Binary alloy on the close-packed bilayer, with V₁, V₁′, V₃ and V₃′

The infinite close-packed bilayer consists of the integer points (x, y, z) with z = 0 or 1 and x − y ≡ z mod 3, with metric R² = x² + xy + y² + 2z². Each site has an occupation n = 0 or 1, and H = Σ V nᵢnⱼ, counting each pair once, with couplings labelled by symmetry class. A solute atom has n = 1, and a host atom n = 0.

class | R² | example | pairs per site
1 | 3 | (0,0,0) to (1,1,0), Δz = 0 | 3
1′ | 3 | (0,0,0) to (1,0,1), Δz = ±1 | 3/2
3 | 9 | (0,0,0) to (3,0,0), Δz = 0 | 3
3′ | 9 | (0,0,0) to (2,1,1), Δz = ±1 | 3

Bound the least energy per site E₀ at each concentration θ from 0 to 1/2, for (V₁, V₁′, V₃, V₃′) = (8, 3, 1, 1), (6, −2, −2, 1), (6, 2, 1, 2) and (3, 2, −1, 1).

With spatial averages θ = ⟨n⟩ and P = ⟨nᵢnⱼ⟩, the energy per site is E = 3V₁P₁ + (3/2)V₁′P₁′ + 3V₃P₃ + 3V₃′P₃′. An inequality that holds in every state of a small cluster can be averaged over all the cluster's symmetry images. That makes it a linear constraint on these moments in any configuration, periodic or not. Below, a, b, c, … are the values on a cluster's sites, in order, and brackets give the classes of their pairs. Coexisting domains of two structures attain the chord between their points (θ, E). Kanamori's method proves a chord to be E₀ by writing E minus the chord as a sum of nonnegative terms.

For (8, 3, 1, 1), E = 24P₁ + (9/2)P₁′ + 3P₃ + 3P₃′. A search of periodic cells suggests these structures, with moments (θ, P₁, P₁′, P₃, P₃′):
I: the pure host; (0, 0, 0, 0, 0); E = 0
II: solute atoms only at (0,0,0), (0,2,1), with periods (2,2,0), (−2,4,0) (8-site cell); (1/4, 0, 0, 0, 0); E = 0
III: solute atoms only where x + y ≡ 0 mod 3 (6-site cell); (1/3, 0, 1/9, 1/3, 1/9); E = 11/6
IV: solute atoms only where x + y ≡ 0 mod 2 (4-site cell); (1/2, 1/6, 1/6, 1/6, 1/6); E = 23/4

Chord I–II is exact, as E = 24P₁ + (9/2)P₁′ + 3P₃ + 3P₃′ ≥ 0.
On the tetrahedron a (0,0,0), b (1,1,0), c (−1,2,0), d (0,−1,1) [ab, ac, bc in class 1; ad in 1′; bd, cd in 3′], the integer N = a+b+c+d has ⟨N⟩ = 4θ and ⟨N²⟩ = 4θ + 6P₁ + 2P₁′ + 4P₃′, so (N−1)(N−2) ≥ 0 gives L₁ = 1 − 4θ + 3P₁ + P₁′ + 2P₃′ ≥ 0.
On the regular tetrahedron a (2,−1,0), b (0,0,0), c (1,1,0), d (1,0,1) [ab, ac, bc in 1; ad, bd, cd in 1′], N = a+b+c+d has ⟨N⟩ = 4θ and ⟨N²⟩ = 4θ + 6P₁ + 6P₁′, so (N−1)(N−2) ≥ 0 gives L₂ = 1 − 4θ + 3P₁ + 3P₁′ ≥ 0.
On the rhombus a (2,−1,0), b (0,0,0), c (3,0,0), d (1,1,0) [ab, ac, ad, bd, cd in 1; bc in 3], N = a+b+c+d has ⟨N⟩ = 4θ and ⟨N²⟩ = 4θ + 10P₁ + 2P₃, so (N−1)(N−2) ≥ 0 gives L₃ = 1 − 4θ + 5P₁ + P₃ ≥ 0.
Chord II–III is exact, as E − (22θ − 11/2) = (3/2)L₁ + L₂ + 3L₃ + (3/2)P₁ ≥ 0.
On (0,0,0), (1,1,0), (−1,2,0) [all pairs in class 1], (a+b+c−1)(a+b+c−2) ≥ 0 gives L₄ = 1 − 3θ + 3P₁ ≥ 0.
Chord III–IV is exact, as E − ((47/2)θ − 6) = (3/2)L₁ + L₂ + 3L₃ + (1/2)L₄ ≥ 0.

The formation energies E − (69/2)θ are −69/8 (II), −29/3 (III) and −23/2 (IV). A linear program at fixed θ also bounds E₀, starting from the range that the one-site moment leaves each term alone (Fréchet's inequalities). The table gives its bound at the θ of II, III and IV as larger clusters are admitted, and the worst gap there, relative to the 23/8 by which IV beats a random arrangement with the same θ, which has E = 69/8.

θ | 1/4 | 1/3 | 1/2 | gap
each term alone (Fréchet) | 0 | 0 | 0 | 200%
plus L on ≤ 3 sites | 0 | 0 | 4 | 64%
plus L on ≤ 4 sites | 0 | 11/6 | 23/4 | 0

For (6, −2, −2, 1), E = 18P₁ − 3P₁′ − 6P₃ + 3P₃′. The candidates are:
I: θ = 0, E = 0
III: θ = 1/3, E = −2
V: host atoms only where x ≡ 0 mod 3 (6-site cell); (2/3, 1/3, 4/9, 2/3, 4/9); E = 2

On (0,0,0), (3,0,0) [in class 3], L₅ = ⟨a(1−b)⟩ = θ − P₃ ≥ 0.
On (0,0,0), (0,3,0), (1,0,1) [ac in 1′; ab in 3; bc in 3′], (b+c−a)(b+c−a−1) ≥ 0 gives L₆ = θ − P₁′ − P₃ + P₃′ ≥ 0.
Chord I–III is exact, as E + 6θ = 3L₅ + 3L₆ + 18P₁ ≥ 0.
Chord III–V is exact, as E − (12θ − 6) = 6L₄ + 3L₅ + 3L₆ ≥ 0.
At θ = 1/3 the linear program's bound, with Fréchet's inequalities always kept, drops from −2 to −3 without L₆. No other single L matters there.

For (6, 2, 1, 2), E = 18P₁ + 3P₁′ + 3P₃ + 6P₃′. The candidates are:
I: θ = 0, E = 0
II: θ = 1/4, E = 0
IV: θ = 1/2, E = 5

Chord I–II is exact, as E = 18P₁ + 3P₁′ + 3P₃ + 6P₃′ ≥ 0.
On the centred triangle a (0,0,0), b (3,0,0), c (1,1,0), d (0,3,0) [ac, bc, cd in 1; ab, ad, bd in 3], N = a+b+c+d has ⟨N⟩ = 4θ and ⟨N²⟩ = 4θ + 6P₁ + 6P₃, so (N−1)(N−2) ≥ 0 gives L₇ = 1 − 4θ + 3P₁ + 3P₃ ≥ 0.
Chord II–IV is exact, as E − (20θ − 5) = 3L₁ + (3/2)L₃ + (1/2)L₇ ≥ 0.
The formation energies E − 30θ are −15/2 (II) and −10 (IV). At θ = 1/2 the linear program's bound drops from 5 to 4 without L₁ and 24/5 without L₇. No other single L matters there.

For (3, 2, −1, 1), E = 9P₁ + 3P₁′ − 3P₃ + 3P₃′. The candidates are:
I: θ = 0, E = 0
VI: solute atoms only where 3x + z ≡ 0 mod 9 (6-site cell); (1/6, 0, 0, 1/6, 0); E = −1/2
III: θ = 1/3, E = −1/3
VII: solute atoms only where 3x + z ≡ 0, 1, 6 mod 9 (6-site cell); (1/2, 1/6, 2/9, 1/2, 2/9); E = 4/3

Chord I–VI is exact, as E + 3θ = 3L₅ + 9P₁ + 3P₁′ + 3P₃′ ≥ 0.
On a (2,−1,0), b (0,0,0), c (3,0,0), d (1,1,0), e (1,0,1), f (2,1,1), g (0,2,1), add these lines, whose means follow the arrows:
  b − (a + d + e + f + g) → −4θ
  ab + ad + bd + ef + eg + fg → 6P₁
  ae + be + de + df + dg → 5P₁′
  −2bc → −2P₃
  2cg + ag + bf → 4P₃′
  af − bg → 0, in a further class 2, with R² = 6
Over 2⁷ states the least sum is −1, so L₈ = 1 − 4θ + 6P₁ + 5P₁′ − 2P₃ + 4P₃′ ≥ 0.
Chord VI–III is exact, as E − (θ − 2/3) = (4/3)L₅ + (1/3)L₆ + (2/3)L₈ + 5P₁ ≥ 0.
On the sites of L₈, add:
  −2(a + d + e + f + g) → −10θ
  ab + ad + bd + ef + eg + fg → 6P₁
  ae + be + de + df + dg → 5P₁′
  −2bc → −2P₃
  2cg + ag + bf → 4P₃′
  af − bg → 0, in class 2
Over 2⁷ states the least sum is −3, so L₉ = 3 − 10θ + 6P₁ + 5P₁′ − 2P₃ + 4P₃′ ≥ 0.
Chord III–VII is exact, as E − (10θ − 11/3) = (5/3)L₄ + (4/3)L₅ + (1/3)L₆ + (2/3)L₉ ≥ 0.
The formation energies E − 12θ are −5/2 (VI), −13/3 (III) and −14/3 (VII).

The searches whose results were kept took 0.2 s, with candidate clusters and inequalities already listed.